The spinless Salpeter equation for two quarks of mass 5 GeV in a Coulomb, logarithmic and linear potential

In the continuum in three dimensions (ħ = c = 1, r in GeV⁻¹), H = 2√(p² + 25) + V(r), with V = −0.25/r + 0.2 ln r + 0.1r. Bound the lowest level E for ℓ = 0, 1 and 2. Gaps are relative to the kinetic energy, without the rest mass.

Bounds are rounded outwards (lower ones down, upper ones up). Gaps and other percentages come from the printed numbers.

Two local substitutes for the root give lower bounds. One is Herbst's inequality, which in the sector ℓ is |p| ≥ C/r with C = 2Γ(ℓ/2 + 1)²/Γ(ℓ/2 + ½)². It's applied after √(p² + 25) ≥ s|p| + 5√(1 − s²) for any s in [0, 1]. The other uses that the square root is operator monotone: for any φ(r), 25 + p² ≥ M = 25 + φ′ + (2ℓ + 2)φ/r − φ², so H ≥ V + 2√M if M ≥ 0. From above, the root lies below each tangent (25 + p² + μ²)/(2μ), which gives a Schrödinger operator, and Ritz's method can take it exactly in momentum space. All bounds are proved in interval arithmetic. Brackets show the gap to the best bound on the other side.

For ℓ = 0, where the kinetic energy is about 0.330 (uncertified):
- With C = 2/π and s = 0.29, V + 0.58C/r ≥ 0.1496, with its minimum at r ≈ 0.48, and the mass adds about 9.5703, so E ≥ 9.719 (115%).
- φ = 0.5/r gives M = 0.25/r² + 25 and E ≥ 9.496 (183%), tightest at r ≈ 0.30.
- φ = 0.15/r + 1.7r/(0.5 + r) gives M = 0.1275/r² + 25 + 4.59/(0.5 + r) − 1.7r/(0.5 + r)² − 2.89r²/(0.5 + r)² and E ≥ 10.074 (7.7%), tightest at r ≈ 0.23 and 1.1.
- φ = 0.08/r + 1.74r/(0.5 + r) + 1.9r e^(−5r) gives M = 0.0736/r² + 25 + 4.9416/(0.5 + r) − 1.74r/(0.5 + r)² − 3.0276r²/(0.5 + r)² + 5.396e^(−5r) − 9.5r e^(−5r) − 6.612r²e^(−5r)/(0.5 + r) − 3.61r²e^(−10r) and E ≥ 10.085 (4.4%), tightest at r ≈ 0.86.
- The best φ solves a Klein–Gordon problem: a validated node count shows 25 + p² ≥ max(10.0981 − V, 0)²/4, so E ≥ 10.0981 (0.40%).
- The nonrelativistic tangent μ = 5 adds 10 to the level of p²/5 + V, at most 0.11191, so E ≤ 10.1120 (4.2%).
- The tangent μ = 5.16 adds about 10.00496 to the level of p²/5.16 + V, at most 0.10210, so E ≤ 10.1071 (2.7%).
- The radial function e^(−1.3r) has ⟨V⟩ ≈ −0.21616 and ⟨p²⟩ = 1.69, so Jensen's inequality would put its kinetic term below 10.33248. Its momentum density, ∝ p²/(p² + 1.69)⁴, gives about 10.32067, so E ≤ 10.1046 (2.0%).
- Polynomials of 4, 6 and 8 terms times e^(−2.5r) give E ≤ 10.099515, 10.099450 and 10.099432 (1.7 s).
So 10.0981 ≤ E ≤ 10.099432, a gap of 0.40%. The last Ritz step gained 1.4% of that.

For ℓ = 1, where the kinetic energy is about 0.280 (uncertified):
- With C = π/2 and s = 0.23, V + 0.46C/r ≥ 0.5448, with its minimum at r ≈ 1.4, and the mass adds about 9.7319, so E ≥ 10.276 (64%).
- φ = 1.5/r gives M = 2.25/r² + 25 and E ≥ 10.252 (72%), tightest at r ≈ 1.3.
- φ = 0.16/r + 2.205r/(2 + r) gives M = 0.4544/r² + 25 + 10.3194/(2 + r) − 2.205r/(2 + r)² − 4.862025r²/(2 + r)² and E ≥ 10.4506 (1.6%), tightest at r ≈ 0.74 and 2.3.
- φ = 0.113/r + 3.82r/(2 + r) − 1.1048r/√(4 + r²) gives M = 0.326231/r² + 25 − 5.2743152/√(4 + r²) + 18.23668/(2 + r) − 1.22058304r²/(4 + r²) + 8.440672r²/((2 + r)√(4 + r²)) − 3.82r/(2 + r)² − 14.5924r²/(2 + r)² + 1.1048r²/(4 + r²)^(3/2) and E ≥ 10.45434 (0.23%), tightest at r ≈ 0.77, 1.3 and 2.9.
- The best φ gives E ≥ 10.454913 (0.020%).
- The nonrelativistic tangent μ = 5 adds 10 to the level of p²/5 + V, at most 0.4610185, so E ≤ 10.461019 (2.2%).
- The tangent μ = 5.14 adds about 10.0038132 to the level of p²/5.14 + V, at most 0.4534576, so E ≤ 10.457271 (0.84%).
- The radial function r e^(−1.2r) has ⟨V⟩ ≈ 0.1844631 and ⟨p²⟩ = 1.44, so Jensen's inequality would put its kinetic term below 10.2839682. Its momentum density, ∝ p⁴/(p² + 1.44)⁶, gives about 10.2796151, so E ≤ 10.464079 (3.3%).
- Polynomials of 4, 6 and 8 terms times r e^(−2.5r) give E ≤ 10.4555755, 10.4549713 and 10.4549701 (1.8 s).
So 10.454913 ≤ E ≤ 10.4549701, a gap of 0.020%. The last Ritz step gained 2.1% of that.

For ℓ = 2, where the kinetic energy is about 0.294 (uncertified):
- With C = 8/π and s = 0.23, V + 0.46C/r ≥ 0.7964, with its minimum at r ≈ 2.2, and the mass adds about 9.7319, so E ≥ 10.528 (46%).
- φ = 2.5/r gives M = 6.25/r² + 25 and E ≥ 10.518 (49%), tightest at r ≈ 2.1.
- φ = 0.31/r + 3.116r/(5 + r) gives M = 1.4539/r² + 25 + 19.88008/(5 + r) − 3.116r/(5 + r)² − 9.709456r²/(5 + r)² and E ≥ 10.6601 (0.62%), tightest at r ≈ 1.8 and 3.8.
- φ = 0.13/r + 3.162r/(5 + r) + 0.244r e^(−r) gives M = 0.6331/r² + 25 + 21.31188/(5 + r) − 3.162r/(5 + r)² − 9.998244r²/(5 + r)² + 1.64456e^(−r) − 0.244r e^(−r) − 1.543056r²e^(−r)/(5 + r) − 0.059536r²e^(−2r) and E ≥ 10.66141 (0.17%), tightest at r ≈ 3.0.
- The best φ gives E ≥ 10.661884 (0.0085%).
- The nonrelativistic tangent μ = 5 adds 10 to the level of p²/5 + V, at most 0.6677197, so E ≤ 10.667720 (2.0%).
- The tangent μ = 5.15 adds about 10.0043689 to the level of p²/5.15 + V, at most 0.6591708, so E ≤ 10.663540 (0.56%).
- The radial function r² e^(−1.2r) has ⟨V⟩ ≈ 0.3911298 and ⟨p²⟩ = 1.44, so Jensen's inequality would put its kinetic term below 10.2839682. Its momentum density, ∝ p⁶/(p² + 1.44)⁸, gives about 10.2811604, so E ≤ 10.672291 (3.5%).
- Polynomials of 4, 6 and 8 terms times r² e^(−2.5r) give E ≤ 10.6638126, 10.6619117 and 10.6619089 (1.9 s).
So 10.661884 ≤ E ≤ 10.6619089, a gap of 0.0085%. The last Ritz step gained 11% of that.

The step from ℓ = 0 to ℓ = 1 is therefore between 0.3554 and 0.3569 GeV.